# Ruling out fractional charges with products of consecutive integers: 10 electrons in 8 orbitals of methyl nitrite with its C–O2–N–O4 dihedral at 60°

Methyl nitrite (CH₃NO₂, SMILES CON=O, with its heavy atoms numbered from the left), turned about its O2–N bond so that the dihedral C–O2–N–O4 is 60° (from 0°). Bond lengths in Å: O2–N 1.33; N–O4 1.20. We keep 10 electrons in 8 atom-centred combinations of RHF/6-31G orbitals, and freeze the other 22. They are 1 = sp(N→O4), 2 = sp(O4→N), 3 = sp(O2→N), 4 = sp(N→O2), 5 = sp(N), 6 = p(N), 7 = p(O4), 8 = p′(O4). Only h_pp and the Coulomb integrals (pp|qq) are kept, with the mean field of the other repulsion integrals included in h.

H = Σ h_pq E_pq + ½ Σ (pq|rs) (E_pq E_rs − δ_qr E_ps), where E_pq = a†_p↑ a_q↑ + a†_p↓ a_q↓. It is defined by these rounded integrals, in units of 10 millihartree, with h_pq = h_qp and (pq|rs) = (qp|rs) = (rs|pq). Any others are zero.
h11 = −595, h22 = −602, h33 = −409, h44 = −559, h55 = −521, h66 = −529, h77 = −513, h88 = −514
(11|11) = 97, (11|22) = 62, (11|33) = 41, (11|44) = 78, (11|55) = 67, (11|66) = 74, (11|77) = 47, (11|88) = 47, (22|22) = 108, (22|33) = 29, (22|44) = 46, (22|55) = 40, (22|66) = 45, (22|77) = 80, (22|88) = 81, (33|33) = 102, (33|44) = 55, (33|55) = 38, (33|66) = 43, (33|77) = 27, (33|88) = 26, (44|44) = 93, (44|55) = 68, (44|66) = 72, (44|77) = 37, (44|88) = 37, (55|55) = 82, (55|66) = 67, (55|77) = 33, (55|88) = 34, (66|66) = 74, (66|77) = 38, (66|88) = 37, (77|77) = 80, (77|88) = 72, (88|88) = 81

Proved bounds with decimals are rounded down, and the gaps between bounds come from the printed numbers. Means, estimates and other approximate numbers below are rounded one at a time, so a list of them can miss its exact total in the last digit, and one that shows as zero may just be small. The bounds and gains that are used to compare choices come from unrounded coefficients, so a proof with rounded ones can differ from them. Choices that are combined are tuned again together, so their gains do not simply add.

With no hopping, H depends only on the occupations n_p, which are 0, 1 or 2 and add up to 10:
H = Σ h_pp n_p + ½ Σ (pp|pp) n_p (n_p − 1) + Σ_{p<q} (pp|qq) n_p n_q.
Its lowest value E belongs to the best way of assigning whole electrons to the atoms' orbitals. Finding that is hard in general, and a lower bound that is to stay tight as a real molecule's bonds are pulled apart has to solve a problem of this type. The aim is to prove which assignment is best without listing them all.

## Letting the occupations be any real numbers

Eliminate n8 with the total, and complete the square in each of the others. The weights are all positive, and the constant that is left gives E ≥ −2991.86. All the squares vanish when every orbital has the same potential, as in electronegativity equalization, which happens at
n ≈ (0.94, 1.77, 1.26, 0.89, 2.28, 0.42, 1.34, 1.09).

## A good assignment

Rounding these so as to keep their total gives the occupations 12112111, with the energy −2984. Now try moving one electron at a time.
From 12112111, the best moves change the energy by 9 for 1 → 6, 5 for 2 → 7, 6 for 2 → 8 and 7 for 8 → 7. None of them lowers it, so E ≤ −2984.

## Using that they are integers

Any sum q of occupations, with signs, is an integer, so (q − k)(q − k − 1) ≥ 0 for every integer k. Products of any two of the n_p and 2 − n_p are nonnegative too. We may subtract positive multiples of these from H, so long as its quadratic part stays positive, and complete the squares again. A product can help only if it is negative where the bound is now reached. And if the proof is to be exact, the product must be zero for the best assignment.

So in each round we use the unrounded occupations to evaluate (q − k)(q − k − 1) for every short sum q, with the k that makes it lowest, and every product of two of the n_p and 2 − n_p. Each table below has up to ten of the negative ones, picked to favour those that are short, strongly negative, and zero for our assignment. Rounding their tuned multiples can make the quadratic part negative, so we try five choices of safety margin and number of decimals, and keep the first whose bound rounds up to the highest integer.

## Round 1

With sums of up to four occupations, there are 968 products to choose from.

| product | its value there | gain, if it alone is added (computed) |
| --- | --- | --- |
| (n2 − 1)(n2 − 2) | −0.18 | 0.5 |
| (n3 − 1)(n3 − 2) | −0.19 | 2.5 |
| (n5 − 2)(n5 − 3) | −0.20 | 0.8 |
| (n7 − 1)(n7 − 2) | −0.22 | 0.8 |
| n2 (2 − n5) | −0.50 | 0.8 |
| n5 (2 − n5) | −0.64 | 0.8 |
| n6 (n6 − 1) | −0.24 | 0.8 |
| (n3 + n5 − 3)(n3 + n5 − 4) | −0.25 | 1.7 |
| (n6 + n8 − 1)(n6 + n8 − 2) | −0.25 | 0.6 |
| (n7 + n8 − 2)(n7 + n8 − 3) | −0.25 | 1.6 |

Each of these is zero for 12112111.

Tuning all the multiples together, and leaving out those that add little, subtract
15.7(n3 − 1)(n3 − 2) + 2.6(n7 − 1)(n7 − 2) + 2.1 n6 (n6 − 1) + 4(n3 + n5 − 3)(n3 + n5 − 4) + 7(n7 + n8 − 2)(n7 + n8 − 3)
Completing the squares exactly then gives E ≥ −2985.99.

## Round 2

With the best multiples the quadratic part becomes flat in some directions, so the bound is now reached on a whole line or plane, and what matters is a product's mean over a distribution there. The distribution that the products so far can't rule out has means and variances of about
(0.72, 1.93, 1.01, 1.03, 2.02, 0.99, 1.13, 1.17) and (0.00, 0.12, 0.01, 0.01, 0.00, 0.01, 0.11, 0.02).

| product | its mean there | gain, if it alone is added (computed) |
| --- | --- | --- |
| (n8 − 1)(n8 − 2) | −0.13 | 0.2 |
| n1 (n1 − 1) | −0.20 | 0.4 |
| (n1 + n3 − 1)(n1 + n3 − 2) | −0.20 | 0.3 |
| (n1 + n4 − 1)(n1 + n4 − 2) | −0.17 | 0.2 |
| (n1 + n5 − 2)(n1 + n5 − 3) | −0.19 | 0.2 |
| (n1 + n6 − 1)(n1 + n6 − 2) | −0.20 | 0.7 |
| (n1 − n3 + 1)(n1 − n3) | −0.18 | 0.4 |
| (n1 − n4 + 1)(n1 − n4) | −0.21 | 0.3 |
| (n1 − n5 + 2)(n1 − n5 + 1) | −0.19 | 0.5 |
| (n1 − n8 + 1)(n1 − n8) | −0.24 | 0.5 |

Each of these is zero for 12112111.

Tuning all the multiples together, and leaving out those that add little, subtract in all
17.1(n3 − 1)(n3 − 2) + 4(n7 − 1)(n7 − 2) + 4(n3 + n5 − 3)(n3 + n5 − 4) + 5.9(n7 + n8 − 2)(n7 + n8 − 3) + 3.7(n1 + n6 − 1)(n1 + n6 − 2) + 2.1(n1 − n8 + 1)(n1 − n8)
Completing the squares exactly then gives E ≥ −2984.94.

## Result

Every assignment has an integer energy, so the bound can be rounded up. That proves that E = −2984 exactly for this Hamiltonian, and that no assignment is better than 12112111. Letting the occupations be any real numbers made the first bound too low by about 79 millihartree.

# The same method for H₉⁻ as a flat ring with equal angles and spacing 1.25 Å

H₉⁻, as a flat ring with equal angles and spacing 1.25 Å. We keep all 10 electrons, in 9 atom-centred combinations of RHF/STO-6G orbitals. They are 1 = s(H1), 2 = s(H2), 3 = s(H3), 4 = s(H4), 5 = s(H5), 6 = s(H6), 7 = s(H7), 8 = s(H8), 9 = s(H9). Only h_pp and the Coulomb integrals (pp|qq) are kept, with the mean field of the other repulsion integrals included in h.

H = Σ h_pq E_pq + ½ Σ (pq|rs) (E_pq E_rs − δ_qr E_ps), where E_pq = a†_p↑ a_q↑ + a†_p↓ a_q↓. It is defined by these rounded integrals, in units of 5 millihartree, with h_pq = h_qp and (pq|rs) = (qp|rs) = (rs|pq). Any others are zero.
h11 = −458, h22 = −458, h33 = −458, h44 = −458, h55 = −458, h66 = −458, h77 = −458, h88 = −458, h99 = −458
(11|11) = 169, (11|22) = 80, (11|33) = 44, (11|44) = 33, (11|55) = 29, (11|66) = 29, (11|77) = 33, (11|88) = 44, (11|99) = 80, (22|22) = 169, (22|33) = 80, (22|44) = 44, (22|55) = 33, (22|66) = 29, (22|77) = 29, (22|88) = 33, (22|99) = 44, (33|33) = 169, (33|44) = 80, (33|55) = 44, (33|66) = 33, (33|77) = 29, (33|88) = 29, (33|99) = 33, (44|44) = 169, (44|55) = 80, (44|66) = 44, (44|77) = 33, (44|88) = 29, (44|99) = 29, (55|55) = 169, (55|66) = 80, (55|77) = 44, (55|88) = 33, (55|99) = 29, (66|66) = 169, (66|77) = 80, (66|88) = 44, (66|99) = 33, (77|77) = 169, (77|88) = 80, (77|99) = 44, (88|88) = 169, (88|99) = 80, (99|99) = 169

With no hopping, H depends only on the occupations n_p, which are 0, 1 or 2 and add up to 10:
H = Σ h_pp n_p + ½ Σ (pp|pp) n_p (n_p − 1) + Σ_{p<q} (pp|qq) n_p n_q.
Its lowest value E belongs to the best way of assigning whole electrons to the atoms' orbitals.

## Letting the occupations be any real numbers

Eliminate n9 with the total, and complete the square in each of the others. The weights are all positive, and the constant that is left gives E ≥ −2419.45. All the squares vanish when every orbital has the same potential, as in electronegativity equalization, which happens at
n ≈ (1.11, 1.11, 1.11, 1.11, 1.11, 1.11, 1.11, 1.11, 1.11).

## A good assignment

Rounding these so as to keep their total gives the occupations 211111111, with the energy −2365. Now try moving one electron at a time.
From 211111111, the best moves change the energy by 0 for 1 → 2, 0 for 1 → 3, 0 for 1 → 4 and 0 for 1 → 5. None of them lowers it, so E ≤ −2365.

## Round 1

With sums of up to four occupations, there are 1578 products to choose from.

| product | its value there | gain, if it alone is added (computed) |
| --- | --- | --- |
| (n1 − 1)(n1 − 2) | −0.10 | 0.7 |
| (n2 − 1)(n2 − 2) | −0.10 | 0.7 |
| (n3 − 1)(n3 − 2) | −0.10 | 0.7 |
| (n4 − 1)(n4 − 2) | −0.10 | 0.7 |
| (n5 − 1)(n5 − 2) | −0.10 | 0.7 |
| (n6 − 1)(n6 − 2) | −0.10 | 0.7 |
| (n7 − 1)(n7 − 2) | −0.10 | 0.7 |
| (n8 − 1)(n8 − 2) | −0.10 | 0.7 |
| (n9 − 1)(n9 − 2) | −0.10 | 0.7 |
| (n1 + n2 − 2)(n1 + n2 − 3) | −0.17 | 2.3 |

Each of these is zero for 211111111.

Tuning all the multiples together, and leaving out those that add little, subtract
31(n1 − 1)(n1 − 2) + 31(n2 − 1)(n2 − 2) + 31(n3 − 1)(n3 − 2) + 31(n4 − 1)(n4 − 2) + 31(n5 − 1)(n5 − 2) + 31(n6 − 1)(n6 − 2) + 31(n7 − 1)(n7 − 2) + 31(n8 − 1)(n8 − 2) + 31(n9 − 1)(n9 − 2)
Completing the squares exactly then gives E ≥ −2391.89.

## Round 2

With the best multiples the quadratic part becomes flat in some directions, so the bound is now reached on a whole line or plane, and what matters is a product's mean over a distribution there. The distribution that the products so far can't rule out has means and variances of about
(1.11, 1.11, 1.11, 1.11, 1.11, 1.11, 1.11, 1.11, 1.11) and (0.10, 0.10, 0.10, 0.10, 0.10, 0.10, 0.10, 0.10, 0.10).

| product | its mean there | gain, if it alone is added (computed) |
| --- | --- | --- |
| (n1 + n2 − 2)(n1 + n2 − 3) | −0.16 | 1.0 |
| (n1 + n9 − 2)(n1 + n9 − 3) | −0.16 | 1.0 |
| (n2 + n3 − 2)(n2 + n3 − 3) | −0.16 | 1.0 |
| (n3 + n4 − 2)(n3 + n4 − 3) | −0.16 | 1.0 |
| (n4 + n5 − 2)(n4 + n5 − 3) | −0.16 | 1.0 |
| (n5 + n6 − 2)(n5 + n6 − 3) | −0.16 | 1.0 |
| (n6 + n7 − 2)(n6 + n7 − 3) | −0.16 | 1.0 |
| (n7 + n8 − 2)(n7 + n8 − 3) | −0.16 | 1.0 |
| (n8 + n9 − 2)(n8 + n9 − 3) | −0.16 | 1.0 |
| (n1 + n4 + n7 − 3)(n1 + n4 + n7 − 4) | −0.22 | 1.1 |

Each of these is zero for 211111111.

Tuning all the multiples together, and leaving out those that add little, subtract in all
24.8(n1 − 1)(n1 − 2) + 24.8(n2 − 1)(n2 − 2) + 24.8(n3 − 1)(n3 − 2) + 24.8(n4 − 1)(n4 − 2) + 24.8(n5 − 1)(n5 − 2) + 24.8(n6 − 1)(n6 − 2) + 24.8(n7 − 1)(n7 − 2) + 24.8(n8 − 1)(n8 − 2) + 24.8(n9 − 1)(n9 − 2) + 16.2(n1 + n2 − 2)(n1 + n2 − 3) + 16.1(n1 + n9 − 2)(n1 + n9 − 3) + 16.2(n2 + n3 − 2)(n2 + n3 − 3) + 16.1(n3 + n4 − 2)(n3 + n4 − 3) + 16.1(n4 + n5 − 2)(n4 + n5 − 3) + 16.1(n5 + n6 − 2)(n5 + n6 − 3) + 16.2(n6 + n7 − 2)(n6 + n7 − 3) + 16.2(n7 + n8 − 2)(n7 + n8 − 3) + 16.1(n8 + n9 − 2)(n8 + n9 − 3)
Completing the squares exactly then gives E ≥ −2372.36.

## Round 3

With the best multiples the quadratic part becomes flat in some directions, so the bound is now reached on a whole line or plane, and what matters is a product's mean over a distribution there. The distribution that the products so far can't rule out has means and variances of about
(1.11, 1.11, 1.11, 1.11, 1.11, 1.11, 1.11, 1.11, 1.11) and (0.10, 0.10, 0.10, 0.10, 0.10, 0.10, 0.10, 0.10, 0.10).

| product | its mean there | gain, if it alone is added (computed) |
| --- | --- | --- |
| (n1 + n3 − 2)(n1 + n3 − 3) | −0.12 | 0.1 |
| (n1 + n8 − 2)(n1 + n8 − 3) | −0.12 | 0.1 |
| (n2 + n4 − 2)(n2 + n4 − 3) | −0.12 | 0.1 |
| (n2 + n9 − 2)(n2 + n9 − 3) | −0.12 | 0.1 |
| (n3 + n5 − 2)(n3 + n5 − 3) | −0.12 | 0.1 |
| (n4 + n6 − 2)(n4 + n6 − 3) | −0.12 | 0.1 |
| (n5 + n7 − 2)(n5 + n7 − 3) | −0.12 | 0.1 |
| (n6 + n8 − 2)(n6 + n8 − 3) | −0.12 | 0.1 |
| (n7 + n9 − 2)(n7 + n9 − 3) | −0.12 | 0.1 |
| (n1 + n3 + n5 − 3)(n1 + n3 + n5 − 4) | −0.18 | 0.3 |

Each of these is zero for 211111111.

Tuning all the multiples together, and leaving out those that add little, subtract in all
1.7(n1 − 1)(n1 − 2) + 2(n2 − 1)(n2 − 2) + 1.8(n3 − 1)(n3 − 2) + 2.1(n4 − 1)(n4 − 2) + 2.1(n6 − 1)(n6 − 2) + 1.2(n7 − 1)(n7 − 2) + 2.2(n8 − 1)(n8 − 2) + 1.4(n9 − 1)(n9 − 2) + 25.1(n1 + n2 − 2)(n1 + n2 − 3) + 26.2(n1 + n9 − 2)(n1 + n9 − 3) + 25.4(n2 + n3 − 2)(n2 + n3 − 3) + 25(n3 + n4 − 2)(n3 + n4 − 3) + 26.1(n4 + n5 − 2)(n4 + n5 − 3) + 26(n5 + n6 − 2)(n5 + n6 − 3) + 25.3(n6 + n7 − 2)(n6 + n7 − 3) + 25.3(n7 + n8 − 2)(n7 + n8 − 3) + 25.1(n8 + n9 − 2)(n8 + n9 − 3) + 7.7(n1 + n3 − 2)(n1 + n3 − 3) + 6.9(n1 + n8 − 2)(n1 + n8 − 3) + 7.6(n2 + n4 − 2)(n2 + n4 − 3) + 7.1(n2 + n9 − 2)(n2 + n9 − 3) + 7.9(n3 + n5 − 2)(n3 + n5 − 3) + 6.8(n4 + n6 − 2)(n4 + n6 − 3) + 8(n5 + n7 − 2)(n5 + n7 − 3) + 7.5(n6 + n8 − 2)(n6 + n8 − 3) + 8(n7 + n9 − 2)(n7 + n9 − 3)
Completing the squares exactly then gives E ≥ −2366.70.

## Round 4

With the best multiples the quadratic part becomes flat in some directions, so the bound is now reached on a whole line or plane, and what matters is a product's mean over a distribution there. The distribution that the products so far can't rule out has means and variances of about
(1.05, 1.04, 1.14, 1.12, 1.30, 1.12, 1.14, 1.04, 1.05) and (0.05, 0.04, 0.12, 0.11, 0.12, 0.11, 0.12, 0.04, 0.05).

| product | its mean there | gain, if it alone is added (computed) |
| --- | --- | --- |
| (n5 − 1)(n5 − 2) | −0.09 | 0.1 |
| (n2 + n5 − 2)(n2 + n5 − 3) | −0.20 | 0.1 |
| (n3 + n6 − 2)(n3 + n6 − 3) | −0.14 | 0.0 |
| (n4 + n7 − 2)(n4 + n7 − 3) | −0.14 | 0.0 |
| (n5 + n8 − 2)(n5 + n8 − 3) | −0.20 | 0.1 |
| (n1 + n2 + n5 − 3)(n1 + n2 + n5 − 4) | −0.17 | 0.1 |
| (n1 + n4 + n7 − 3)(n1 + n4 + n7 − 4) | −0.21 | 0.4 |
| (n1 + n5 + n8 − 3)(n1 + n5 + n8 − 4) | −0.17 | 0.1 |
| (n2 + n5 + n8 − 3)(n2 + n5 + n8 − 4) | −0.23 | 0.5 |
| (n3 + n6 + n9 − 3)(n3 + n6 + n9 − 4) | −0.21 | 0.4 |

Each of these is zero for 211111111.

Tuning all the multiples together, and leaving out those that add little, subtract in all
1.7(n1 − 1)(n1 − 2) + 1.7(n2 − 1)(n2 − 2) + 1.7(n3 − 1)(n3 − 2) + 1.7(n4 − 1)(n4 − 2) + 1.7(n6 − 1)(n6 − 2) + 1.7(n7 − 1)(n7 − 2) + 1.7(n8 − 1)(n8 − 2) + 1.7(n9 − 1)(n9 − 2) + 25.5(n1 + n2 − 2)(n1 + n2 − 3) + 25.5(n1 + n9 − 2)(n1 + n9 − 3) + 25.5(n2 + n3 − 2)(n2 + n3 − 3) + 25.5(n3 + n4 − 2)(n3 + n4 − 3) + 25.5(n4 + n5 − 2)(n4 + n5 − 3) + 25.5(n5 + n6 − 2)(n5 + n6 − 3) + 25.5(n6 + n7 − 2)(n6 + n7 − 3) + 25.5(n7 + n8 − 2)(n7 + n8 − 3) + 25.5(n8 + n9 − 2)(n8 + n9 − 3) + 7.5(n1 + n3 − 2)(n1 + n3 − 3) + 7.5(n1 + n8 − 2)(n1 + n8 − 3) + 7.5(n2 + n4 − 2)(n2 + n4 − 3) + 7.5(n2 + n9 − 2)(n2 + n9 − 3) + 7.5(n3 + n5 − 2)(n3 + n5 − 3) + 7.5(n4 + n6 − 2)(n4 + n6 − 3) + 7.5(n5 + n7 − 2)(n5 + n7 − 3) + 7.5(n6 + n8 − 2)(n6 + n8 − 3) + 7.5(n7 + n9 − 2)(n7 + n9 − 3) + 1.7(n5 − 1)(n5 − 2) + 2(n1 + n4 + n7 − 3)(n1 + n4 + n7 − 4) + 2(n2 + n5 + n8 − 3)(n2 + n5 + n8 − 4) + 2(n3 + n6 + n9 − 3)(n3 + n6 + n9 − 4)
Completing the squares exactly then gives E ≥ −2365.27.

## Result

Every assignment has an integer energy, so the bound can be rounded up. That proves that E = −2365 exactly for this Hamiltonian, and that no assignment is better than 211111111. Letting the occupations be any real numbers made the first bound too low by about 272 millihartree.